Consistent marginals for the spin-½ Heisenberg chain with a field along x

Each site n ∈ ℤ has a spin Sₙ of length ½ (ħ = 1), and

H = Σₙ [Sₙ·Sₙ₊₁ − 0.5 Sˣₙ].

Bound the ground-state energy per site, e, by requiring a cluster's density matrix to look translation invariant.

Gaps and percentages come from the printed, rounded numbers, unless stated otherwise.

On S₁…S₄, sharing each term equally among its copies gives

K = (1/3) (S₁·S₂ + S₂·S₃ + S₃·S₄) − (1/8) (Sˣ₁ + Sˣ₂ + Sˣ₃ + Sˣ₄),

whose translates add up to H. The lowest of the 16 levels of K is −(3 + 2√3)/12 ≈ −0.5387. So e ≥ −0.5387 (bounds are verified and rounded outwards). Averaged over translations, the true state has the same reduced density matrix (marginal) on S₁S₂S₃ and S₂S₃S₄, and minimizing ⟨K⟩ under that condition raises the bound to −0.5. To see what matters, each row below requires one more operator to have the same mean on all its copies in the cluster. Each was picked for its gain and simplicity, from up to 13 tried at that step. Any last rows that gained almost nothing are left out.

operator | copies' means in the previous optimal density matrix | e ≥ | part of the full gain so far
Sₙ·Sₙ₊₁ | −0.68, −0.25, −0.68 | −0.5032 | 92%
SˣₙSˣₙ₊₁ | −0.151, −0.157, −0.151 | −0.5 | 100%

The multipliers of these conditions add terms that cancel between translates. Rounded, they give the certificate

K′ = S₂·S₃ − 0.125 Sˣ₁ − 0.125 Sˣ₂ − 0.125 Sˣ₃ − 0.125 Sˣ₄ + 0.75 Sˣ₁Sˣ₂ − 1.5 Sˣ₂Sˣ₃ + 0.75 Sˣ₃Sˣ₄.

The lowest of the 16 levels of K′ is −0.5. So e ≥ −0.5.

On S₁…S₅, equal shares give −0.5320, and equal marginals on S₁…S₄ and S₂…S₅ give −0.4830.

operator | copies' means in the previous optimal density matrix | e ≥ | part of the full gain so far | lost if only this row is dropped (from unrounded values)
SˣₙSˣₙ₊₁Sˣₙ₊₂ | −0.10, 0.02, −0.10 | −0.4935 | 79% | 0.2%
SᶻₙSᶻₙ₊₁ | −0.183, −0.137, −0.137, −0.183 | −0.4882 | 89% | under 0.1%
Sˣₙ | 0.087, 0.082, 0.033, 0.082, 0.087 | −0.4870 | 92% | 6%
Sₙ·Sₙ₊₁ | −0.463, −0.439, −0.439, −0.463 | −0.4850 | 96% | 4%

Rounded, the multipliers of these conditions give

K″ = 0.17 S₁·S₂ + 0.33 S₂·S₃ + 0.33 S₃·S₄ + 0.17 S₄·S₅ − 0.03 Sˣ₁ − 0.12 Sˣ₂ − 0.2 Sˣ₃ − 0.12 Sˣ₄ − 0.03 Sˣ₅ − 0.06 Sˣ₁Sˣ₂Sˣ₃ + 0.12 Sˣ₂Sˣ₃Sˣ₄ − 0.06 Sˣ₃Sˣ₄Sˣ₅ − 0.02 Sᶻ₁Sᶻ₂ + 0.02 Sᶻ₂Sᶻ₃ + 0.02 Sᶻ₃Sᶻ₄ − 0.02 Sᶻ₄Sᶻ₅.

The lowest of the 32 levels of K″ is −0.4863. So e ≥ −0.4863. The last row's −0.4850 uses the multipliers before rounding, and the full −0.4830 uses all the conditions, in separate certificates.

Matrix-product states of bond dimension χ give e ≤ −0.444 (χ = 2), −0.455 (χ = 4) and −0.457 (χ = 8 to 32). The best product state found has −0.281, so the correlation energy is about 0.176. The table's three lower bounds impose no condition, equal means for the terms of H, and equal marginals. The gap from the third to −0.457 is given relative to the correlation energy.

cluster | states | no condition | terms of H | marginals | gap | time
S₁S₂ | 4 | −0.75 | −0.75 | −0.75 | 166% | 0.01 s
S₁S₂S₃ | 8 | −7/12 | −0.520 | −0.520 | 36% | 0.01 s
S₁…S₄ | 16 | −0.5387 | −0.502 | −0.5 | 24% | 0.02 s
S₁…S₅ | 32 | −0.5320 | −0.486 | −0.4830 | 15% | 0.03 s
S₁…S₆ | 64 | −0.499 | −0.476 | −0.474 | 9.7% | 0.1 s
S₁…S₇ | 128 | −0.509 | −0.474 | −0.474 | 9.7% | 3 s

Hence −0.474 ≤ e ≤ −0.457. The lower bound comes from the marginals on S₁…S₇, by a separate certificate that is not printed. On S₁…S₇, operators outside H add nothing to the digits of −0.474.

uncertified mean | optimum on 4 spins | on 7 | trial state
Sₙ·Sₙ₊₁ | −0.500 | −0.438 | −0.428
Sˣₙ | 0.0001 | 0.071 | 0.060
SˣₙSˣₙ₊₁ | −0.167 | −0.133 | −0.134

The optimum has entropy under 0.01 bits on S₁…S₄ but 1.00 on S₁S₂S₃, a drop that no translation-invariant state can have. On S₁…S₇ the drop is 0.99 bits.

With coefficient g on O = Sˣₙ, equal marginals within S₁…S₆ and freshly optimized trial states with χ ≤ 16 give:

g | e ≥ | e ≤ | product state | gap | ⟨O⟩ at the optimum | in the trial state
−0.25 | −0.468 | −0.446 | −0.258 | 12% | 0.000 | 0.029
−0.5 | −0.474 | −0.457 | −0.281 | 9.7% | 0.057 | 0.060
−0.75 | −0.492 | −0.476 | −0.320 | 10% | 0.084 | 0.094
−1 | −0.521 | −0.505 | −0.375 | 12% | 0.148 | 0.132
−1.5 | −0.605 | −0.593 | −0.531 | 19% | 0.201 | 0.229